Bounding an observable with 2-RDM conditions: 7 electrons in 7 orbitals of Mn(CN)₂ with its C4–N5 bond stretched to 1.85 Å

Mn(CN)₂, linear at the metal, with its C4–N5 bond stretched from 1.17 to 1.85 Å. It lies along z. We keep 7 electrons in 7 atom-centred combinations of ROHF/def2-SVP orbitals of the sextet, and freeze the other 44. They are 1 = py(C4), 2 = py(N5), 3 = dxy(Mn), 4 = dx²−y²(Mn), 5 = dyz(Mn), 6 = dxz(Mn), 7 = dz²(Mn).

H = Σ h_pq E_pq + ½ Σ (pq|rs)(E_pq E_rs − δ_qr E_ps), where E_pq = a_p†a_q + b_p†b_q, and a and b annihilate up and down electrons. Our bounds are for this finite model, defined by these rounded integrals, with h_pq = h_qp, (pq|rs) = (qp|rs) = (rs|pq) and all others zero. All energies are in millihartree.
h11 = −1896, h22 = −1479, h33 = −4172, h44 = −4172, h55 = −4158, h66 = −4132, h77 = −3976, h12 = −36, h15 = −25, h25 = −14, h47 = −1
(11|11) = 566, (11|22) = 267, (11|33) = 247, (11|44) = 247, (11|55) = 255, (11|66) = 253, (11|77) = 251, (22|22) = 679, (22|33) = 137, (22|44) = 137, (22|55) = 139, (22|66) = 144, (22|77) = 140, (33|33) = 875, (33|44) = 837, (33|55) = 804, (33|66) = 797, (33|77) = 755, (44|44) = 875, (44|55) = 804, (44|66) = 797, (44|77) = 755, (55|55) = 870, (55|66) = 795, (55|77) = 779, (66|66) = 854, (66|77) = 772, (77|77) = 782
(12|12) = 4, (15|15) = 2, (17|17) = 1, (34|34) = 19, (35|35) = 34, (36|36) = 34, (37|37) = 36, (45|45) = 34, (46|46) = 34, (47|47) = 36, (56|56) = 34, (57|57) = 22, (67|67) = 22
(11|12) = −19, (11|15) = −5, (11|25) = −1, (11|47) = 1, (22|12) = −18, (22|25) = −3, (33|12) = −2, (33|15) = 18, (33|25) = 3, (44|12) = −2, (44|15) = 18, (44|25) = 3, (55|12) = −3, (55|15) = 20, (55|25) = 3, (55|47) = 17, (66|12) = −3, (66|15) = 17, (66|25) = 3, (66|47) = −17, (77|12) = −3, (77|15) = 17, (77|25) = 3
(13|35) = 1, (14|45) = 1, (16|56) = 1, (17|36) = 1, (17|45) = −1, (17|57) = 1, (35|46) = 15, (35|67) = 8, (36|45) = −15, (36|57) = 8, (37|56) = −17, (45|57) = −8, (46|67) = 8

We want two-sided bounds on A = n2, the number of electrons in py(N5), in the lowest sextet. Which conditions matter for it? The variational 2-RDM (two-electron reduced density matrix) lower bound, or bootstrap, is a semidefinite program. Its unknowns are the one- and two-body moments (expectation values), and it minimizes ⟨H⟩ under conditions that the true state meets. The moments that it finds, the minimizer, need not be those of any state. They can be taken real, and averaged over spin rotations and the changes of orbitals' signs that leave H unchanged. For an open shell, averaging over rotations makes the program smaller but the bound weaker. We start with the sum rules ⟨N⟩ = 7, ⟨E_pq N⟩ = 7⟨E_pq⟩ and ⟨S²⟩ = 35/4, and with ⟨O†O⟩ ≥ 0 for every O that removes two electrons (the P condition), adds two (Q) or moves one (G). To bound A, we minimize ⟨A⟩ or ⟨−A⟩ instead, with the ceiling ⟨H⟩ ≤ −14228.56, which is just above the energy of CI in the configurations 1111111, 0211111, 2011111, 0111211, 2111011 and 1011211. We build several such CI states with the help of the exact eigenvector, and pick one with a small error. At each step we try further conditions, going on to larger ones, up to a limit, if none gains much. We shortlist them by their results, and from that list keep the cheapest that narrows the range at least half as much as the best. Tables also give the gain in the energy bound.

For orbital 1, say, α1 = a1†a1, β1 = b1†b1, α1′ = 1 − α1, n1 = E11, m1 = 2 − n1, q1 = n1 − 1, S1 is its spin, and s1 projects on single occupation. A configuration lists the number of electrons in each orbital. We compare with a trial state, here the lowest sextet eigenvector, at −14228.983. Its main configurations, with their weights rounded down, are 1111111 87.6%, 0211111 7.3%, 2011111 3.4%, 0111211 1.2%, 2111011 0.20%, 1011211 0.05%. Numbers are computed in floating point unless they are called proved. Proved bounds are rounded outwards. Unproved energies and gains can be off by 1 in their last digit, as we round them so that they add up. Working uses the printed numbers, an expectation value given without working uses the unrounded moments, and a 0 may be a small number rounded.

The trial state has ⟨A⟩ = 1.0395. Adding λA to H, made Hermitian, would change its energy by λ⟨A⟩ − ½χλ² to second order, with χ = 0.593 per hartree. So actual states with a small extra energy g can shift ⟨A⟩ by about √(2χg). P, Q and G bound the energy by −14231.091, which is g = 2.531 below the ceiling, and that suggests a range of ±0.0548. Diagonalizing H + λA for all λ shows that actual sextet states within that g shift it by −0.0524 and +0.0588 at most.

Step 1. The range is 0.9841 to 1.0926, a width of 0.1085. We always look at the end that is further from the trial state's value. Here that is the lower end, the minimizer of ⟨A⟩. We show a few of the moments, rounded, in units of 10⁻⁴. We mostly pick ones that differ a lot from the trial state's, or that A or a test below depends on.
moment | meaning | trial state | minimizer
n2 | electrons in py(N5) | 10395 | 9841
s1 | py(C4) singly occupied | 8777 | 8886
S1·S5 | spin correlation of py(C4) and dyz(Mn) | −909 | −3051
S2·S6 | spin correlation of py(N5) and dxz(Mn) | 668 | 1889
E51 | an electron from py(C4) to dyz(Mn) | −1345 | −2120
E21m1 | an electron from py(C4) to py(N5), times holes in py(C4) | 3585 | 2644
E21n2 | an electron from py(C4) to py(N5), times electrons in py(N5) | 3569 | 2523
Against the trial state, the minimizer changes the terms of H that move no electrons by +2.64. Among the others, it saves most on moving an electron from py(C4) to dyz(Mn) (−9.02).

In the first two steps we search separately for broken equations ⟨[H, E_pq]⟩ = 0, and may reserve a numbered test for one of them, even if other kinds of test promise more. To find the other numbered tests, we scan thousands of simple inequalities at the minimizer, and pick a few that it breaks, favouring short ones with a large estimated gain.

(1) An eigenstate's energy doesn't change to first order when py(C4) is rotated into py(N5), so ⟨[H, E21]⟩ = 0. We write out the commutator's largest terms, with the moments as plain numbers, and add the others last.
⟨[H, E21]⟩ = ⟨−430 E21 + 404 E21n2 + 291 E21m1 + 19 s1 − 18 s2 − 6 E51 − 116 E21q5 + …⟩ = −430(0.5515) + 404(0.2523) + 291(0.2644) + 19(0.8886) − 18(0.9074) − 6(−0.212) − 116(0.0108) + 1.52 ≈ −56.19, which is impossible.

(2) W = 2 S1·S2 + S1·S5 vanishes unless py(C4) has an unpaired electron. If only orbital 2 has one too, W ≥ −3/2, and if only 5 has, W ≥ −¾. If both have, W is ¾ in the quartet and −¾ ± ½√3 in the doublets. So, rounding down, W ≥ −(13/8) s1.
⟨(13/8) s1 + 2 S1·S2 + S1·S5⟩ = (13/8)(8886) + 2(−6096) + (−3051) ≈ −803, which is impossible. The trial state gives 528.

(3) X = α1 + α2 + α5 − 1 takes integer values, so X(X − 1) ≥ 0.
⟨½X(X − 1)⟩ = ⟨1 − α1 − α2 − α5 + α1α2 + α1α5 + α2α5⟩ = 10000 − 4952 − 4920 − 5126 + 179 + 1461 + 2960 = −398, which is impossible. The trial state gives 23.1.

Erdahl's T1 condition is ⟨O†O + OO†⟩ ≥ 0 for any sum O of products of three annihilators. The three-body terms cancel. T2 is like T1, but for products of a creator followed by two annihilators. T2′ extends T2 by letting each of its two squares add its own single annihilators, on any of the same orbitals, to O. Braces limit O to some orbitals. Three sets in braces give the orbitals for each of O's three factors. Doublet or quartet limits O to that spin. We can ask that a few orbitals have a positive reduced density matrix, with only the electron numbers and spins that the other orbitals can complete. Its higher moments are new unknowns, shared with any other condition on those orbitals. The Brillouin conditions are ⟨[H, E_pq]⟩ = 0, which holds in any eigenstate.
A condition's cost is its number of Lagrange multipliers: one for an equation or inequality, and r(r + 1)/2 for each spin block with r rows, which makes 3724 for P, Q and G.
To search for good orbitals for a type of condition, we estimate the gains of many choices for the end that we look at, solve with up to three of the most promising, and list the best for that end. Other candidates may just take the orbitals of a numbered test. In all we solve with 13 conditions, and list 8.
condition | cost | energy gain | least ⟨A⟩ | greatest ⟨A⟩ | width
(1) alone | 1 | 0.000 | 1.0165 | 1.0563 | 0.0398
Brillouin conditions | 21 | 0.000 | 1.0167 | 1.0559 | 0.0392
(3) for every choice of orbitals | 35 | 0.294 | 0.9890 | 1.0904 | 0.1014
density matrix of {1,2,5} | 49 | 1.286 | 1.0012 | 1.0774 | 0.0762
density matrices of {1,2,5}, {1,3,5}, {1,4,5} and {1,5,7} | 196 | 1.450 | 1.0036 | 1.0748 | 0.0712
doublet T1 on {1,2}{2,5}{1,2,4,7} | 210 | 0.906 | 0.9958 | 1.0821 | 0.0863
T1 on {1,2,5,7} | 220 | 1.443 | 1.0037 | 1.0749 | 0.0712
T2′ on {1,2,5} | 606 | 1.286 | 1.0012 | 1.0774 | 0.0762
The Brillouin conditions close 0% of the energy gap, but 64% of the range. We keep (1) alone.

Step 2. We look at the lower end, the minimizer of ⟨A⟩.
moment | meaning | trial state | minimizer
n2 | electrons in py(N5) | 10395 | 10165
s2 | py(N5) singly occupied | 8912 | 9306
S1·S5 | spin correlation of py(C4) and dyz(Mn) | −909 | −3669
S2·S4 | spin correlation of py(N5) and dx²−y²(Mn) | 666 | 2112
E51 | an electron from py(C4) to dyz(Mn) | −1345 | −2429

(4) The spin of py(C4) can't pair fully with py(N5) and dyz(Mn) at once. They have spin j ≤ 1, and its product with a spin ½ is at least −(j + 1)/2. So S1·(S2 + S5) ≥ −s1.
⟨s1 + S1·S2 + S1·S5⟩ = 9043 + (−6012) + (−3669) = −638, which is impossible. The trial state gives 1455.

(5) X = −q1 − q2, or 2 less the electrons in py(C4) and py(N5), takes integer values, so X² ≥ X.
⟨X⟩ = ⟨−q1 − q2⟩ = −(−583) − 165 = 418
⟨X²⟩ = ⟨2 − s1 − s2 + 2 q1q2⟩ = 20000 − 9043 − 9306 + 2(−683) = 285
⟨½X(X − 1)⟩ = ½(285) − ½(418) = −66.5, which is impossible. The trial state gives 25.6.

A triangle inequality says that the probabilities of an occupation pattern on three spin orbitals and of its opposite have a nonnegative sum.
We solve with 13 conditions, and list 9.
condition | cost | energy gain | least ⟨A⟩ | greatest ⟨A⟩ | width
Brillouin conditions | 21 | 0.000 | 1.0167 | 1.0559 | 0.0392
(5) for every choice of orbitals | 21 | 0.000 | 1.0177 | 1.0563 | 0.0386
density matrix of {1,2,5} | 49 | 1.286 | 1.0256 | 1.0511 | 0.0255
(4) for every choice of orbitals | 105 | 0.036 | 1.0180 | 1.0563 | 0.0383
T1 on {1}{2,7}{1,2,3,5} | 106 | 1.424 | 1.0269 | 1.0509 | 0.0240
density matrices of {1,2,5}, {1,4,5}, {1,5,6} and {1,5,7} | 196 | 1.449 | 1.0266 | 1.0504 | 0.0238
quartet T1 on {1,2,3,4,5,7} | 210 | 0.294 | 1.0205 | 1.0553 | 0.0348
T2′ on {2,5}†{2,5}{1,2,5} | 274 | 1.210 | 1.0247 | 1.0515 | 0.0268
all triangle inequalities | 728 | 0.324 | 1.0206 | 1.0550 | 0.0344
The Brillouin conditions close 0% of the energy gap, and 2% of the range. We keep the density matrix of {1,2,5}.

Step 3. We look at the lower end, the minimizer of ⟨A⟩.
moment | meaning | trial state | minimizer
n2 | electrons in py(N5) | 10395 | 10256
S1·S4 | spin correlation of py(C4) and dx²−y²(Mn) | −640 | −2428
S1·S5 | spin correlation of py(C4) and dyz(Mn) | −909 | −2497
S2·S7 | spin correlation of py(N5) and dz²(Mn) | 633 | 1540
E51 | an electron from py(C4) to dyz(Mn) | −1345 | −1986

(6) This tests the spins and occupations of py(C4), dyz(Mn) and dz²(Mn) with the T1 operators u = a1a5b7 and v = a1b5a7, writing (u,v) for ⟨u†v + vu†⟩.
(u,u) = ⟨α1α5β7 + α1′α5′β7′⟩ = ⟨1 − α1 − α5 − β7 + α1α5 + α1β7 + α5β7⟩ = 10000 − 4777 − 5095 − 5000 + 1545 + 2526 + 1746 = 945
(v,v) = ⟨α1β5α7 + α1′β5′α7′⟩ = ⟨1 − α1 − β5 − α7 + α1β5 + α1α7 + β5α7⟩ = 10000 − 4777 − 5095 − 5000 + 3209 + 2249 + 1746 = 2332
(u,v) = ⟨−a5†b7†b5a7⟩ = 1604
For O = 4u − 3v, (O,O) = 16(945) + 9(2332) − 24(1604) = −2388, which is impossible. The trial state gives 1178.

(7) While dz²(Mn) holds one electron, the other orbitals have spin 2 or 3, to make 5/2 in all. Then S7·S = ½(S² + S7² − (S − S7)²) is 7/4 or −5/4. So S7·S ≤ (7/4) s7.
⟨S7·S⟩ = ⟨¾ s7 + S1·S7 + S2·S7 + S3·S7 + S4·S7 + S5·S7 + S6·S7⟩ = ¾(9999) + (−416) + 1540 + 2500 + 2499 + 2406 + 2500 ≈ 18528
⟨(7/4) s7 − S7·S⟩ = (7/4)(9999) − 18528 ≈ −1030, which is impossible. The trial state gives 10.9.

We solve with 13 conditions, and list 8.
condition | cost | energy gain | least ⟨A⟩ | greatest ⟨A⟩ | width
(7) alone | 1 | 0.021 | 1.0258 | 1.0510 | 0.0252
(6) alone | 1 | 0.056 | 1.0261 | 1.0510 | 0.0249
T1 on {1}{5}{7} | 4 | 0.132 | 1.0265 | 1.0506 | 0.0241
(7) for every choice of orbitals | 7 | 0.026 | 1.0258 | 1.0510 | 0.0252
Brillouin conditions | 21 | 0.000 | 1.0260 | 1.0509 | 0.0249
T1 on {1}{2,5}{3,4,6,7} | 172 | 0.636 | 1.0307 | 1.0485 | 0.0178
T2 on {1,5,7} | 423 | 0.134 | 1.0265 | 1.0506 | 0.0241
T1 on {1,2,4,5,7} | 875 | 0.203 | 1.0273 | 1.0502 | 0.0229
We keep T1 on {1}{2,5}{3,4,6,7}.

For comparison, we add whole conditions to P, Q and G in place of ours.
condition | cost | energy gap | width | width with the Brillouin conditions too
all of T1 | 6958 | 0.043 | 0.0471 | 0.0152
all of T2′ | 74781 | 0.001 | 0.0450 | 0.0145

For the member of the multiplet with Sz = S, which S₊ annihilates, instead of the average over rotations, P, Q and G alone would cost 10675 and leave an energy gap of 0.000.

For the conditions that we kept, the Lagrange multipliers write A and −A as constants plus terms with nonnegative expectation values (sum-of-squares certificates, too long to print). Rounding them and the trial state, checking in exact arithmetic and rounding the result outwards proves 1.0307 ≤ ⟨A⟩ ≤ 1.0486.